Ground-state bootstrap of a loop of three Josephson junctions

Superconducting islands 1 and 2 and the ground, 0, are joined by the junctions 1–0, 1–2 (flux phase π) and 2–0. A junction of the default area, 1, has capacitance C and Josephson energy 6, in units of e²/2C. A further capacitance 0.5C joins 1–2. H = 4nᵀc⁻¹n + V, where c is the capacitance matrix in units of C, nⱼ = −i ∂/∂φⱼ counts Cooper pairs, with no cut-off, and
  V = −6 cos φ₁ − 6 cos φ₂ + 6 cos(φ₁ − φ₂).
Bound the ground energy E₀ on both sides.

Bounds, including derived ones, are rounded outwards (lower ones down, upper ones up). Gaps and growth factors come from the printed numbers.

Here c = [2.5, −1.5; −1.5, 2.5], so the charging energy is 2.5n₁² + 3n₁n₂ + 2.5n₂². The ground state is invariant under (φ₁, φ₂) → (−φ₁, −φ₂) and (φ₁, φ₂) → (φ₂, φ₁). For an angle θ, write i[H, θ] = 2κm with [θ, m] = i, and V′ = i[m, V]. The stationarity of m sin tθ is the recursion 2κt⟨m cos tθ m⟩ = ⟨V′ sin tθ⟩ − ½κt³⟨cos tθ⟩. For instance, at t = 1:
  θ = φ₁: κ = 2.5, m = n₁ + 0.6n₂, V′ = 6 sin φ₁ + 3.6 sin φ₂ − 2.4 sin(φ₁ − φ₂)
    ⟨m cos θ m⟩ = 0.6 − 0.25⟨cos φ₁⟩ − 0.24⟨cos φ₂⟩ − 0.6⟨cos 2φ₁⟩ − 0.36⟨cos(φ₁ + φ₂)⟩ + 0.36⟨cos(φ₁ − φ₂)⟩ + 0.24⟨cos(2φ₁ − φ₂)⟩
  θ = φ₁ − φ₂: κ = 2, m = 0.5n₁ − 0.5n₂, V′ = 3 sin φ₁ − 3 sin φ₂ − 6 sin(φ₁ − φ₂)
    ⟨m cos θ m⟩ = −0.75 + 0.375⟨cos φ₁⟩ + 0.375⟨cos φ₂⟩ − 0.25⟨cos(φ₁ − φ₂)⟩ − 0.375⟨cos(2φ₁ − φ₂)⟩ − 0.375⟨cos(φ₁ − 2φ₂)⟩ + 0.75⟨cos(2φ₁ − 2φ₂)⟩

For a real periodic F, H is the local energy ε = (H exp F)/exp F plus a positive form in the operators ∂ⱼ − ∂ⱼF. Take
  F = 0.9 cos φ₁ + 0.9 cos φ₂ − 0.9 cos(φ₁ − φ₂)
  ∂₁F = −0.9 sin φ₁ + 0.9 sin(φ₁ − φ₂)
  ∂₂F = −0.9 sin φ₂ − 0.9 sin(φ₁ − φ₂)
  ε = −2.835 − 2.94 cos φ₁ − 2.94 cos φ₂ + 1.0125 cos 2φ₁ + 1.215 cos(φ₁ + φ₂) + 2.985 cos(φ₁ − φ₂) + 1.0125 cos 2φ₂ − 0.81 cos(2φ₁ − φ₂) − 0.81 cos(φ₁ − 2φ₂) + 0.81 cos(2φ₁ − 2φ₂)
A sum of squares proves ε ≥ −5.94, so E₀ ≥ −5.94. With more harmonics,
  F = cos φ₁ + cos φ₂ − 0.06 cos 2φ₁ − 0.06 cos(φ₁ + φ₂) − 0.89 cos(φ₁ − φ₂) − 0.06 cos 2φ₂
  ε = −3.3425 − 2.07 cos φ₁ − 2.07 cos φ₂ + 0.65 cos 2φ₁ + 0.8064 cos(φ₁ + φ₂) + 2.6624 cos(φ₁ − φ₂) + 0.65 cos 2φ₂ − 0.3 cos 3φ₁ − 0.42 cos(2φ₁ + φ₂) − 0.71 cos(2φ₁ − φ₂) − 0.42 cos(φ₁ + 2φ₂) − 0.71 cos(φ₁ − 2φ₂) − 0.3 cos 3φ₂ + 0.018 cos 4φ₁ + 0.0288 cos(3φ₁ + φ₂) + 0.1068 cos(3φ₁ − φ₂) + 0.036 cos(2φ₁ + 2φ₂) + 0.7705 cos(2φ₁ − 2φ₂) + 0.0288 cos(φ₁ + 3φ₂) + 0.1068 cos(φ₁ − 3φ₂) + 0.018 cos 4φ₂
Now ε ≥ −5.65, so E₀ ≥ −5.65.

At level L, an operator O combines products of up to L of V's exponentials, and of up to L − 1 with one nⱼ. Every state has ⟨O†O⟩ ≥ 0, and the ground state is stationary and has ⟨O†[H, O]⟩ ≥ 0 too. The least and greatest ⟨H⟩ that they allow bound E₀, by exactly checked semidefinite duals. The gap is from the lower bound to the best trial energy, relative to the zero-point energy, E₀ − min V ≈ 3.78.

L | operators | lower, from ⟨O†O⟩ alone | lower | upper | gap | seconds
1 | 9 | −6.23 | −5.85 | none | 0.17 | 0.1
2 | 33 | −5.298 | −5.2253 | −4.17 | 0.0023 | 0.2
3 | 75 | −5.2235 | −5.216647 | −4.62 | 7.7×10⁻⁶ | 1

Trial states give E₀ ≤ −4.24 (a product state) and E₀ ≤ −5.216618 (all |nⱼ| ≤ 15). The bootstrap's upper bound can't pass about −4.95, the ground energy with n shifted by (1/3, 1/3), whose commutators are the same. With constraints left out at level 2:

restriction | lower | distance from the best trial energy grows by
no exponential multiplies an nⱼ | −5.314 | ×11
only multiples of one term's angle | −5.243 | ×3.0
⟨O†[H, O]⟩ ≥ 0 only at level 1, stationarity kept | −5.292 | ×8.7
no new operator uses φ₁ or φ₂ | −5.53 | ×36
no new operator uses φ₁ − φ₂ | −5.308 | ×11

The constraints bound other means too. The last two columns are uncertified.

mean of | certified at level 2, with ⟨H⟩ ≤ the trial energy | an optimum of ⟨O†O⟩ ≥ 0 at level 1 | product state
cos φ₁ | [0.309, 0.350] | 0.39 | 0.50
cos(φ₁ − φ₂) | [−0.478, −0.400] | −0.45 | −0.022
n₁² | [0.404, 0.465] | 0.35 | 0.38
n₁n₂ | [−0.301, −0.229] | −0.19 | 0 within 10⁻⁴

O = −0.7 sin φ₁ + 0.7 sin φ₂ − sin(φ₁ − φ₂) has zero mean, ⟨O[H, O]⟩ ≤ 2.27 and ⟨O²⟩ ≥ 2.287, so E₁ − E₀ ≤ 0.993 (diagonalization gives 0.816). With a flux phase of 0 on junction 1–2 instead, level 2 and a trial state put E₀ in [−11.8454, −11.8406], lower by at least 6.62. With a flux phase of π/2 on junction 1–2 instead, level 2 and a trial state put E₀ in [−9.8963, −9.8920], lower by at least 4.67. The harmonic approximation min V + ½Σω, with min V ≈ −9 and ω ≈ 4.24, 4.90, gives −4.43, which is provably too high.